An infinite buckled honeycomb sheet of HgTe, with a cell of 8.5 bohr and model ions

The sheet has two axes of 8.5 bohr at 120°, and each cell holds Hg at (1/3, 2/3, 0.8) and Te at (2/3, 1/3, −0.8), given as two fractions of those axes and a height z in bohr. The atoms are clamped model ions, with Z = 2, r_c = 1 for Hg, and Z = 6, r_c = 1 for Te. They repel as point charges, and attract an electron by −Z[erf(2r/r_c + 2) + erf(2r/r_c − 2)]/2r. Electrons, N = 8 per cell, move in all of three-dimensional space with kinetic energy p²/2 and repulsion 1/r (atomic units). Bound the ground-state energy per cell, e, in the limit of large periodic supercells. Then do the same for a second geometry (checkerboard sheet), with N = 8. That sheet has two perpendicular axes of 7.5 bohr, and each cell holds Hg at (0, 0, 0) and Te at (1/2, 1/2, 0), given as two fractions of those axes and a height z in bohr.

Bounds are rounded outwards (lower ones down, upper ones up). Gaps, percentages and bounds on energy differences come from the printed numbers.

From below. Replace the repulsion by erf(r/s)/r with s = 1.8, which is smaller and has a positive Fourier transform. Its energy then lies above its tangent at any reference charge (Onsager). Neutralize each ion by Gaussian clouds ∝ exp(−r²/w²), with the charges Hg 2 (w = 2.7); Te 6 (w = 1.9). The electrons become independent, and a cloud of charge q adds q erf(r/√(w² + s²))/r to its ion's potential, which makes it short-ranged:

r | 0.5 | 1 | 2 | 3 | 5
Hg | 0.38 | −0.33 | −0.38 | −0.13 | −0.012
Te | 1.6 | −0.53 | −0.83 | −0.21 | −0.0083

The constants per cell are −N/(s√π) = −2.508 for the electrons' self-energy, −6.815 for the clouds', and 0.374 from the leftover repulsions Σqq′ erfc(d/√(w² + w′² + s²))/d between sites at distance d. They come from these pairs, at unrounded d:

pair | d | number per cell | energy
Hg–Te | 5.162 | 3 | 0.364
Hg–Hg | 8.500 | 3 | 0.006
Te–Te | 8.500 | 3 | 0.003
others | – | – | 0.0007

Neumann walls can only lower the levels, so cut space at a centred slab of thickness 13. Outside it the potential exceeds −0.0047, so nothing there lies below the Fermi level, −0.157. Each screened ion's potential is negative from the walls on, so adding its mirror images lowers the potential inside and makes it periodic. Those bands are certified with 1586 cosine and plane waves, where a Schur complement for the others costs 0.0038, and on 81 k-points, where concavity in k costs 0.012. With both allowances they sum to at least −2.191, and the occupied ones, with all but the farthest waves' part of that complement, are:

band | near k = 0 | sampled range | electrons | energy
1 | −0.511 | −0.511 to −0.495 | 2 | −1.001
2 | −0.189 | −0.257 to −0.189 | 2 | −0.476
3 | −0.165 | −0.210 to −0.165 | 2 | −0.372
4 | −0.165 | −0.173 to −0.157 | 2 | −0.329
The energies total −2.178. Concavity, the farthest waves and rounding take off another 0.013.

From above. Take Bloch orbitals that vanish on the walls (1465 waves, periodic parts frozen around each of 25 k-points). Confining the electric field to the slab can only raise its energy (Thomson), which bounds the electrostatics by an Ewald sum over mirror images, whose cores only repel. The freezing damps exchange at separation r by no more than a factor 1 − (r/20)², and what lies beyond is negative and dropped.

trial state | kinetic | ions and Hartree ≤ | exchange ≤ | e ≤ | time
unpolarized | 2.806 | −10.017 | −1.977 | −9.18 | 5 s

The lower bound depends on the clouds as follows, each with its own s. The sums list the three constants in the order above, and gaps are relative to the trial state's exchange energy.

clouds | s | constants + bands | e ≥ | gap to −9.18, over 1.977 | time
points (w = 0) | 2.6 | −1.736 − 8.680 + 0.035 − 1.801 | −12.19 | 152% | 5 s
Hg 2 (w = 2.7); Te 6 (w = 1.9) | 1.8 | −2.508 − 6.815 + 0.374 − 2.191 | −11.14 | 99% | 5 s

At fixed clouds, s trades two losses, measured here in the best trial state: the dropped repulsion erfc(r/s)/r, mirror images included, and the energy of the density's fluctuations about its mean.

s | dropped repulsion | fluctuations | constants + bands | e ≥
0.81 | 0.169 | 3.74 | −5.572 − 7.815 + 0.225 − 0.472 | −13.64
1.3 | 0.435 | 1.82 | −3.472 − 7.364 + 0.282 − 1.004 | −11.56
1.8 | 0.823 | 1.03 | −2.508 − 6.815 + 0.374 − 2.191 | −11.14
2.2 | 1.20 | 0.711 | −2.052 − 6.361 + 0.476 − 3.366 | −11.31
2.7 | 1.73 | 0.477 | −1.672 − 5.815 + 0.645 − 4.949 | −11.80

The walls can also be moved in. The spreads are the electrons' uncertified rms z.

slab | potential outside ≥ | e ≥ (Neumann) | spread | e ≤ (Dirichlet) | spread
8 | −0.18 | −11.29 | – | −9.00 | 1.47
11 | −0.019 | −11.15 | 1.64 | −9.17 | 1.63
13 | −0.0047 | −11.14 | 1.62 | −9.18 | 1.66

So −11.14 ≤ e ≤ −9.18, a gap of 0.245 per electron. Per cell it is 99% of the trial exchange energy and 21% of the upper bound's size. Narrowing the slab to 8 costs 0.15 below and 0.18 above. At s = 1.8 the two losses make up 42.0% and 52.6% of the gap, and the band sum's allowances 0.8%, which leaves 4.6% for the rest.

The second sheet. With s = 1.8 and the clouds Hg 2 (w = 2.8); Te 6 (w = 1.9), the pair terms include 0.456 from 4 Hg–Te at 5.303, 0.016 from 2 Hg–Hg at 7.500 and 0.010 from 2 Te–Te at 7.500. In a slab of 12, the floor outside is −0.0049 and the bands fill to −0.150:

band | parity | near k = 0 | sampled range | electrons | energy
1 | even in z | −0.534 | −0.534 to −0.498 | 2 | −1.032
2 | even in z | −0.193 | −0.304 to −0.193 | 2 | −0.532
3 | even in z | −0.183 | −0.256 to −0.164 | 2 | −0.402
4 | odd in z | −0.189 | −0.189 to −0.147 | 1.98 | −0.332
5 | even in z | −0.105 | −0.166 to −0.0008 | 0.02 | −0.004
The energies total −2.302. Concavity, the farthest waves and rounding take off another 0.018.

trial state | kinetic | ions and Hartree ≤ | exchange ≤ | e ≤ | time
unpolarized | 2.871 | −10.039 | −1.987 | −9.15 | 3 s

clouds | s | constants + bands | e ≥ | gap to −9.15, over 1.987 | time
points (w = 0) | 2.6 | −1.736 − 8.680 + 0.036 − 1.836 | −12.22 | 155% | 1 s
Hg 2 (w = 2.8); Te 6 (w = 1.9) | 1.8 | −2.508 − 6.799 + 0.483 − 2.320 | −11.15 | 101% | 0.8 s

s | dropped repulsion | fluctuations | constants + bands | e ≥
0.81 | 0.175 | 3.74 | −5.572 − 7.796 + 0.293 − 0.526 | −13.61
1.3 | 0.454 | 1.81 | −3.472 − 7.346 + 0.364 − 1.101 | −11.56
1.8 | 0.865 | 1.03 | −2.508 − 6.799 + 0.483 − 2.320 | −11.15
2.2 | 1.27 | 0.714 | −2.052 − 6.347 + 0.615 − 3.543 | −11.33
2.7 | 1.85 | 0.481 | −1.672 − 5.803 + 0.836 − 5.210 | −11.85

slab | potential outside ≥ | e ≥ (Neumann) | spread | e ≤ (Dirichlet) | spread
7 | −0.19 | −11.34 | some at the floor | −8.89 | 1.26
10 | −0.023 | −11.16 | 1.48 | −9.13 | 1.45
12 | −0.0049 | −11.15 | 1.46 | −9.15 | 1.50

So −11.15 ≤ e ≤ −9.15, a gap of 0.250 per electron. Per formula unit, the second energy minus the first lies between −1.97 and 1.99, though the upper bounds alone differ by 0.03.